The hyperfine ground state of a trapped electron with 80 nuclei

A spin 1/2, S₁, has H = Σ A S₁·I (model values, MHz) with 6 × ³⁹K (I = 3/2, A = 50), 6 × ³⁹K (I = 3/2, A = 40), 6 × ¹⁹F (I = 1/2, A = 30), 6 × ²³Na (I = 3/2, A = 24), 8 × ²³Na (I = 3/2, A = 15), 12 × ²³Na (I = 3/2, A = 12), 12 × ³⁹K (I = 3/2, A = 10) and 24 × ³⁹K (I = 3/2, A = 1). Bound the lowest energy E₀.

Bounds are rounded outwards (lower ones down, upper ones up), term by term in the sums for δ and for the coupled state. Errors come from the printed bounds.

E₀ is at least the sum of the minima of H's parts, and for spins a ≤ b a dot product lies between −a(b+1) and ab. Nucleus by nucleus, E₀ ≥ −6×50×(1/2)×(3/2 + 1) − 6×40×(1/2)×(3/2 + 1) − 6×30×(1/2)×(1/2 + 1) − 6×24×(1/2)×(3/2 + 1) − 8×15×(1/2)×(3/2 + 1) − 12×12×(1/2)×(3/2 + 1) − 12×10×(1/2)×(3/2 + 1) − 24×1×(1/2)×(3/2 + 1) = −1500.

Call the groups' total spins S₂ to S₉. A star of bonds has no sign problem, so by Perron–Frobenius the ground state has each at its largest size, K = 6×3/2 = 9 for S₂, 6×3/2 = 9 for S₃, 6×1/2 = 3 for S₄, 6×3/2 = 9 for S₅, 8×3/2 = 12 for S₆, 12×3/2 = 18 for S₇, 12×3/2 = 18 for S₈ and 24×3/2 = 36 for S₉. Lieb–Mattis gives its total spin, S = |9 + 9 + 3 + 9 + 12 + 18 + 18 + 36 − 1/2| = 227/2. The collinear state gives E₀ ≤ −(1/2)×(50×9 + 40×9 + 30×3 + 24×9 + 15×12 + 12×18 + 10×18 + 1×36) = −864, and group by group E₀ ≥ −50×(1/2)×(9 + 1) − 40×(1/2)×(9 + 1) − 30×(1/2)×(3 + 1) − 24×(1/2)×(9 + 1) − 15×(1/2)×(12 + 1) − 12×(1/2)×(18 + 1) − 10×(1/2)×(18 + 1) − 1×(1/2)×(36 + 1) = −955.

Slice the couplings into nested layers, each with one coupling to a sum of spins S(…):
  10 S₁·S₂ ≥ −10×(1/2)×(9 + 1) = −50
  10 S₁·S(2,3) ≥ −10×(1/2)×(18 + 1) = −95
  6 S₁·S(2,3,4) ≥ −6×(1/2)×(21 + 1) = −66
  9 S₁·S(2,3,4,5) ≥ −9×(1/2)×(30 + 1) = −139.5
  3 S₁·S(2…6) ≥ −3×(1/2)×(42 + 1) = −64.5
  2 S₁·S(2…7) ≥ −2×(1/2)×(60 + 1) = −61
  9 S₁·S(2…8) ≥ −9×(1/2)×(78 + 1) = −355.5
  S₁·S(2…9) ≥ −1×(1/2)×(114 + 1) = −57.5
So E₀ ≥ −889.

For spin 1/2 and A > 0 the ground state has every group up and the central spin down, mixed with single flip-flops. Its energy is −ΣAK/2 − δ, where the secular equation reads δ = Σ A²K/(2ΣAK + 2δ − A). Here 2ΣAK = 3456 and A²K = 50²×9 = 22500, 40²×9 = 14400, 30²×3 = 2700, 24²×9 = 5184, 15²×12 = 2700, 12²×18 = 2592, 10²×18 = 1800, 1²×36 = 36. The right side falls with δ, so upper and lower bounds alternate, starting from half the largest A:
  δ ≤ 25 gives δ ≥ 22500/3456 + 14400/3466 + 2700/3476 + 5184/3482 + 2700/3491 + 2592/3494 + 1800/3496 + 36/3505 ≥ 6.51 + 4.15 + 0.77 + 1.48 + 0.77 + 0.74 + 0.51 + 0.01 = 14.94
  δ ≥ 14.94 gives δ ≤ 22500/3435.88 + 14400/3445.88 + 2700/3455.88 + 5184/3461.88 + 2700/3470.88 + 2592/3473.88 + 1800/3475.88 + 36/3484.88 ≤ 6.55 + 4.18 + 0.79 + 1.5 + 0.78 + 0.75 + 0.52 + 0.02 = 15.09
So E₀ ≥ −(3456/4 + 15.09) = −879.09, and E₀ ≤ −878.94.

From above, couple spins of sizes a and b to c (a ⊗ b → c), step by step. In a coupled state Sᵢ acts as gᵢS(X) (projection theorem), with g = 1 at first. Joining X to Y adds the energy G times the product S(X)·S(Y), where G = Σ A gᵢgⱼ over the bonds between them:
  Align S(2…7) to 60: g = 1/20 for spin 3, 3/20 for spin 9, 1/5 for spin 12 and 3/10 for spin 18.
  Align S(8,9) to 54: g = 1/3 for spin 18 and 2/3 for spin 36.
  S₁ with S(2…7), 1/2 ⊗ 60 → 119/2: product (3599.75 − 0.75 − 3660)/2 = −30.5, G = 50×(3/20) + 40×(3/20) + 30×(1/20) + 24×(3/20) + 15×(1/5) + 12×(3/10) = 25.2, energy −768.6; g scales by (0.75 − 30.5)/3599.75 = −1/121 and 122/121.
  S(1…7) with S(8,9), 119/2 ⊗ 54 → 227/2: product (12995.75 − 3599.75 − 2970)/2 = 3213, G = 10×(−1/121)×(1/3) + 1×(−1/121)×(2/3) = −4/121, energy < −106.21.
So E₀ ≤ −768.6 − 106.21 = −874.81, with S = 227/2.

Diagonalizing 9 states certifies −879.058 ≤ E₀ ≤ −879.057 MHz. Measured from the upper end, and relative to the 15.057 that it gains below the collinear state, the errors are 4124% for nuclei, 504% for groups, 66% for layers, 0.22% for δ's lower bound on E₀ and 28% for the coupled state. At total Sᶻ = 227/2, ⟨Sᶻ⟩ ≈ −0.491 for S₁, 8.996 for S₂, 8.998 for S₃, 3.000 for S₄, 8.999 for S₅, 12.000 for S₆, 18.000 for S₇, 18.000 for S₈ and 36.000 for S₉, which add up to it apart from rounding.